The Neumann gap of a decomino

· A B ·
C D E ·
F G H I
J · · ·

With ∂ψ/∂n = 0 on the boundary of these 10 unit squares, the continuum −∇² has λ₁ = 0. Bound λ₂. How good are the upper bounds from its area and moments?

Bounds are rounded outwards (lower ones down, upper ones up). Widths and ratios come from the printed bounds.

Let m be the mean of ψ on a square. Over adjacent pairs, Σ(m − m′)² ≤ ∫|∇ψ|², and the variance within the squares is at most ∫|∇ψ|²/π². Adding the variances between and within them gives 1/λ₂ ≤ 1/a + 1/π², where a is the gap of the squares' graph Laplacian.

Dropping BE, FG and GH leaves a tree. Join every pair of squares by its path. By Cauchy–Schwarz, 10/a is at most the largest total length of the paths through one link.

link | smaller side | sizes | each side's summed distances to it | total length
CD | CFJ | 3, 7 | 3, 10 | 3×7 + 7×3 + 3×10 = 72
DE | EHI | 3, 7 | 3, 10 | 3×7 + 7×3 + 3×10 = 72
CF | FJ | 2, 8 | 1, 17 | 2×8 + 8×1 + 2×17 = 58
EH | HI | 2, 8 | 1, 17 | 2×8 + 8×1 + 2×17 = 58
AD | AB | 2, 8 | 1, 13 | 2×8 + 8×1 + 2×13 = 50
FJ | J | 1, 9 | 0, 25 | 9 + 25 = 34
HI | I | 1, 9 | 0, 25 | 9 + 25 = 34
AB | B | 1, 9 | 0, 21 | 9 + 21 = 30
DG | G | 1, 9 | 0, 15 | 9 + 15 = 24

So a ≥ 5/36 and λ₂ ≥ 0.136. The full Laplacian has the diagonal (2, 2, 2, 4, 3, 3, 3, 3, 1, 1). With 0.456 taken off it, the pivots are 1.54, 0.896, 1.54, 1.78, −0.238, 3.31, 5.49, 3.83, 0.283, 0.0019. Only E's is negative, so a > 0.456 and λ₂ ≥ 0.435. From above, try a bilinear ψ with these corner values:

  ·  −5  −6  −8   ·
  7   1  −5  −8   ·
 10   6  −3 −11 −17
 18  13  −3 −13 −16
 21  22   ·   ·   ·

Summed from A to J, ∫|∇ψ|² = (172 + 40 + 250 + 420 + 208 + 460 + 1060 + 496 + 132 + 276)/6 = 1757/3, ∫ψ² = (586 + 1660 + 1420 + 210 + 1738 + 5200 + 898 + 2272 + 7374 + 12450)/36 = 8452/9 and ∫ψ = 1/4. Without its mean, ψ gives λ₂ ≤ 0.624. On triangles of diameter h, Crouzeix–Raviart elements with Liu's correction, and conforming linear ones, give these lower and upper bounds:

h | edges | lower | upper | width/upper | time
1 | 68 | 0.498 | 0.624 | 20% | 8 ms
1/2 | 256 | 0.532 | 0.579 | 8.1% | 10 ms
1/4 | 992 | 0.545 | 0.563 | 3.2% | 30 ms
1/8 | 3904 | 0.5509 | 0.5573 | 1.1% | 0.2 s (also bounding λ₃ to λ₆)

From the picture's lower left corner, the centroid is (17/10, 21/10), the variances of x and y are 313/300 and 277/300, and their covariance is 9/50. So 4x + 3y, less its mean, gives λ₂ ≤ 0.853, which is 1.5 times the table's 0.5573. The disc of equal area (Szegő–Weinberger) gives 1.8412²π/10 ≤ 1.07, or 1.9 times.